Casimir bounds for Ni₁₆ as a ring of 16 with second-neighbour bonds

All 16 sites are Ni²⁺ (s = 1). H = Σ J Sᵢ·Sⱼ over 32 bonds (model values, cm⁻¹):
J = 12 on 1–2, 1–16, 2–3, 3–4, 4–5, 5–6, 6–7, 7–8, 8–9, 9–10, 10–11, 11–12, 12–13, 13–14, 14–15, 15–16
J = −4 on 1–3, 1–15, 2–4, 2–16, 3–5, 4–6, 5–7, 6–8, 7–9, 8–10, 9–11, 10–12, 11–13, 12–14, 13–15, 14–16
Bound E₀, the lowest of its 4.3×10⁷ energies, by splitting H into solvable pieces.

Bounds are rounded outwards (lower ones down, upper ones up). Gaps, the slack and its shares come from the printed numbers.

If H is a sum of pieces, E₀ is at least the sum of their lowest eigenvalues. S(A) sums the spins on the sites A, so S(A)² = Σ s(s+1) + 2Σ Sᵢ·Sⱼ. Two such spins of sizes a and b, coupled to c (written a ⊗ b → c), have S(A)·S(B) = [c(c+1) − a(a+1) − b(b+1)]/2. Images are under the 32 symmetries generated by (2 16)(3 15)(4 14)(5 13)(6 12)(7 11)(8 10) and (1 2 3 4 5 6 7 8 9 10 11 12 13 14 15 16).

Minimizing each bond, E₀ ≥ −16×12×1×(1 + 1) − 16×4×1×1 = −448. That would need S₁·S(2,16) = −2×2 = −4, below its minimum −3.

A star is a site with some of its neighbours. A linear program shares the couplings among stars:
  6 S₁·S(2,16) ≥ −6×1×(2 + 1) = −18 [16 images]
  −4 S₁·S₃ ≥ −4×1×1 = −4 [16 images]
Pairs in several pieces get their full J: 2×6 = 12 on 1–2 (and pairs equivalent by symmetry). So E₀ ≥ −16×18 − 16×4 = −352. Triangles such as S(1,2,3)² gain nothing. Bicliques such as S(1,2)·S(3,16) gain nothing.

Any state's mean energy bounds E₀ from above. A collinear state with 2, 4, 6, 8, 10, 12, 14, 16 down satisfies every bond and gives −16×12 − 16×4 = −256. In a coupled state Sᵢ acts as gᵢS(A) (projection theorem), with g = 1 at first. Joining A to B adds the energy K times the product S(A)·S(B), where K = Σ J gᵢgⱼ over the bonds between them:
  Align S(6,8) to 2: g = 1/2, inner bonds −4×1 = −4.
  Align S(9,11,13) to 3: g = 1/3, inner bonds −2×4×1 = −8.
  Align S(10,12) to 2: g = 1/2, inner bonds −4×1 = −4.
  S(6,8) with S₇, 2 ⊗ 1 → 1: product (2 − 6 − 2)/2 = −3, K = 2×12×(1/2) = 12, energy −36; g scales by (6 − 3)/2 = 3/2 and −1/2.
  S(9,11,13) with S(10,12), 3 ⊗ 2 → 1: product (2 − 12 − 6)/2 = −8, K = 4×12×(1/3)×(1/2) = 8, energy −64; g scales by (12 − 8)/2 = 2 and −1.
  S(9…13) with S₁₅, 1 ⊗ 1 → 2: product (6 − 2 − 2)/2 = 1, K = −4×(2/3) = −8/3, energy −8/3; g scales by 1/2 and 1/2.
  S₄ with S(6,7,8), 1 ⊗ 1 → 2: product (6 − 2 − 2)/2 = 1, K = −4×(3/4) = −3, energy −3; g scales by 1/2 and 1/2.
  S(4,6,7,8) with S₅, 2 ⊗ 1 → 1: product (2 − 6 − 2)/2 = −3, K = 12×(1/2) + 12×(3/8) − 4×(−1/4) = 11.5, energy −34.5; g scales by (6 − 3)/2 = 3/2 and −1/2.
  S(9…13,15) with S₁₄, 2 ⊗ 1 → 1: product (2 − 6 − 2)/2 = −3, K = −4×(−1/4) + 12×(1/3) + 12×(1/2) = 11, energy −33; g scales by (6 − 3)/2 = 3/2 and −1/2.
  S₁ with S(9…15), 1 ⊗ 1 → 2: product (6 − 2 − 2)/2 = 1, K = −4×(3/4) = −3, energy −3; g scales by 1/2 and 1/2.
  S(1,9…15) with S₁₆, 2 ⊗ 1 → 1: product (2 − 6 − 2)/2 = −3, K = 12×(1/2) − 4×(−1/4) + 12×(3/8) = 11.5, energy −34.5; g scales by (6 − 3)/2 = 3/2 and −1/2.
  S₂ with S(4…8), 1 ⊗ 1 → 2: product (6 − 2 − 2)/2 = 1, K = −4×(3/4) = −3, energy −3; g scales by 1/2 and 1/2.
  S(2,4…8) with S₃, 2 ⊗ 1 → 1: product (2 − 6 − 2)/2 = −3, K = 12×(1/2) + 12×(3/8) − 4×(−1/4) = 11.5, energy −34.5; g scales by (6 − 3)/2 = 3/2 and −1/2.
  S(1,9…16) with S(2…8), 1 ⊗ 1 → 0: product (0 − 2 − 2)/2 = −2, K = 12×(3/4)×(3/4) − 2×4×(−1/2)×(3/4) − 4×(−9/32)×(3/8) + 12×(3/8)×(27/64) − 4×(−9/32)×(27/64) = 6423/512, energy −6423/256.
So E₀ ≤ −2×4 − 8 − 36 − 64 − 8/3 − 3×3 − 3×34.5 − 33 − 6423/256 < −289.25, with S = 0.

method | certified E₀ | relative gap to −322.14
32 bonds | ≥ −448.00 | 39%
+ 176 stars | ≥ −352.00 | 9.3%
+ 16 triangles | ≥ −352.00 | 9.3%
+ 16 bicliques | ≥ −352.00 | 9.3%
+ mixtures of S(A)², S(B)², S(A)·S(B) on pairs, ≤ 6 connected sites, stars or bicliques (<0.1 s) | ≥ −352.00 | 9.3%
SDP, ⟨O†O⟩ ≥ 0 for O linear in the spins (8 moments, <0.1 s) | ≥ −512.01 | 59%
SDP, O quadratic (284 moments, 0.3 s) | ≥ −325.83 | 1.1%
collinear | ≤ −256.00 | 21%
coupled | ≤ −289.25 | 10%
matrix-product state (80 multiplets kept, S = 0, 1 s) | ≤ −322.14 | 0

Uncertified ⟨Sᵢ·Sⱼ⟩, averaged over images, in the matrix-product state (coupled state in brackets): −1.388 (−1.259) on 1–2, 0.869 (0.742) on 1–3. The last split's slack, −322.14 + 352 = 29.86, divides among its pieces by how far their means in that state (from unrounded correlations) exceed their minima:
piece | mean | minimum | share with images
6 S₁·S(2,16) | −16.66 | −18 | 72%
−4 S₁·S₃ | −3.48 | −4 | 28%